Bounds on ground-state correlations in the t–J model on the Union Jack lattice at n = 2/3

Spin-½ electrons move on an infinite two-dimensional lattice with sites A and B in each cell, and the operators c are projected so that no site is doubly occupied. Each cell's bonds, with the far end's cell offset in brackets, are of two types:
  α (half-diagonals): A–B, B–A(1,0), B–A(0,1), B–A(1,1)
  β (sides): A–A(1,0), A–A(0,1)
Coordination numbers are 8 for A, and 4 for B.

  H = Σ_bonds [−t T_ij + J(S_i·S_j − (1/4) n_i n_j)],

with T_ij = Σ_σ (c†_iσ c_jσ + h.c.), n_i = n_i↑ + n_i↓ and S_i the spin at i. Here t = −1 and J = 0.3. There are n = 2/3 electrons per site, or 4/3 per cell, and e is the ground-state energy per site. What can be proved about ⟨n(A00) n(B00)⟩ and ⟨n(B00)⟩ and about other local means, in any ground state averaged over the translations and point symmetries of H? Sites are named by position, so B10 is site B of cell (1,0).

Bounds and proved ranges are rounded outwards (lower ends down, upper ends up). Percentages and ratios come from the printed numbers.

Averaging also over spin rotations changes none of the means bounded here. The state's expectation values (moments) have the given density, and obey four more kinds of constraint. Minimizing and maximizing a mean over all symmetric moments that do so is a semidefinite program, whose dual certifies the range.

Positivity: ⟨O†O⟩ ≥ 0 for every O on one bond, and for all linear combinations of the following. Operators are taken from windows: those of radius 0 to 4, counted in bonds, around the site B00 hold 1, 5, 21, 45 and 77 sites. The largest supplies c_i. That of radius 1 supplies S_i; n_i; c†_i c_j; c_i c_j; ñ_i c_j; S_i c_j; S_i S_j; S_i c_l; ñ_i c_l. Here a pair i, j is a bond; l is two bonds from i; ñ_i = n_i − 2/3. Adjoints and all spin components are included. Positivity is also imposed for all O on the sites A00 B00 A01 A10 A11. These involve 494 moments and give e ≥ −1.272.

Energy: a ground state lies below every trial state. Uncorrelated sites, filled at random, have energy −0.1. A Fermi sea with one fixed spin direction on each site (a net spin of 0.33 per site) gives e ≤ −0.962. Separate strips holding 5/6 of the bonds, in matrix-product states of bond dimension 120, give e ≤ −0.933. So the moments' energy is held below −0.962.

Stationarity: ⟨[H, O]⟩ = 0 for every number-conserving O. A search among O of low degree gave four independent equations with no new moments, raising the bound to −1.270. An example follows. We write S_ij = ½ c†_i σ c_j + h.c. (σ being the Pauli matrices).
O = Σ_σ c†_iσ c_jσ − h.c., with i = B11, j = A11, gives after merging equivalent terms
  2⟨n(A11)⟩ − 2⟨n(B11)⟩ − 2⟨T(A11,B11)⟩ + 2⟨T(A11,A12)⟩ + ⟨T(A11,A22)⟩ − 2⟨T(A01,B11)⟩ − 2⟨T(B01,B11)⟩ − ⟨T(B00,B11)⟩ + ⟨n(A11) T(B11,A12)⟩ − ⟨n(B11) T(A11,A12)⟩ − 4⟨S(A11)·S(B11,A12)⟩ + 4⟨S(B11)·S(A11,A12)⟩ − 0.075⟨n(A11) T(B11,A22)⟩ − 0.5⟨n(B11) T(A11,A22)⟩ + 0.3⟨S(A11)·S(B11,A22)⟩ + 2⟨S(B11)·S(A11,A22)⟩ + 0.15⟨n(A01) T(A11,B11)⟩ + ⟨n(A11) T(A01,B11)⟩ − 0.6⟨S(A01)·S(A11,B11)⟩ − 4⟨S(A11)·S(A01,B11)⟩ + 0.15⟨n(B01) T(A11,B11)⟩ + ⟨n(A11) T(B01,B11)⟩ − 0.6⟨S(B01)·S(A11,B11)⟩ − 4⟨S(A11)·S(B01,B11)⟩ + 0.075⟨n(B00) T(A11,B11)⟩ + 0.5⟨n(A11) T(B00,B11)⟩ − 0.3⟨S(B00)·S(A11,B11)⟩ − 2⟨S(A11)·S(B00,B11)⟩ = 0.
Without stationarity, the moments found at the lowest and highest ⟨n(A00) n(B00)⟩ make it 0.20 and −0.38.

Stability: the state is a ground state of H − μN for some chemical potential μ, so ⟨O†[H − μN, O]⟩ ≥ 0. This is imposed for linear combinations of one-site operators from the window of radius 1. Since μ is unknown, they have to conserve N. For Hermitian O it is the sum rule ⟨[O, [H, O]]⟩ ≥ 0:
  O = n(A00) gives −4⟨T(A00,B00)⟩ − 4⟨T(A00,A01)⟩ ≥ 0;
  O = Sᶻ(A00) gives −⟨T(A00,B00)⟩ − 0.8⟨S(A00)·S(B00)⟩ − ⟨T(A00,A01)⟩ − 0.8⟨S(A00)·S(A01)⟩ ≥ 0.

The table has the proved ranges as constraints are added, and then as some are weakened again.
constraints | ⟨n(A00) n(B00)⟩ | ⟨n(B00)⟩ | seconds
single bonds and energy | 0.333 to 0.667 | 0.351 to 1.000 | <0.1
positivity and energy | 0.333 to 0.512 | 0.422 to 0.938 | 6
+ stationarity | 0.333 to 0.512 | 0.451 to 0.920 | 6
+ stability | 0.333 to 0.512 | 0.451 to 0.920 | 6
no energy ceiling | 0.333 to 0.667 | 0.333 to 0.994 | 4
no energy ceiling and no stability | 0.333 to 0.667 | 0.333 to 0.999 | 4
For ⟨n(A00) n(B00)⟩, stationarity leaves the range as it is. With no ceiling it is 1.9 times as wide. For ⟨n(B00)⟩, stationarity narrows the range by 9.1%. With no ceiling it is 1.4 times as wide.

With all constraints, the proved ranges are these, beside uncertified values.
mean | bonds apart | proved range | best trial state
⟨n(B00)⟩ | 0 | 0.451 to 0.920 | 0.709
⟨n(A00)⟩ | 0 | 0.413 to 0.882 | 0.624
⟨T(A00,B00)⟩ | 1 | −0.480 to −0.131 | −0.354
⟨T(A00,A01)⟩ | 1 | −0.519 to 0.160 | −0.255
⟨T(A00,A11)⟩ | 2 | −0.386 to 0.467 | 0.001
⟨S(A00)·S(A01)⟩ | 1 | −0.357 to 0.175 | 0.093
⟨S(A00)·S(B00)⟩ | 1 | −0.208 to 0.119 | 0.103
⟨S(A00)·S(A11)⟩ | 2 | −0.523 to 0.192 | 0.097
⟨n(A00) n(B00)⟩ | 1 | 0.333 to 0.512 | 0.411
⟨n(A00) n(A01)⟩ | 1 | 0.061 to 0.777 | 0.373
⟨n(A00) n(A11)⟩ | 2 | 0.065 to 0.791 | 0.389

The sign of the spin correlation is left open for ⟨S(A00)·S(A01)⟩, ⟨S(A00)·S(B00)⟩ and ⟨S(A00)·S(A11)⟩. The energy itself is known to 36% of the 0.862 gained over the uncorrelated sites: −1.270 ≤ e ≤ −0.962.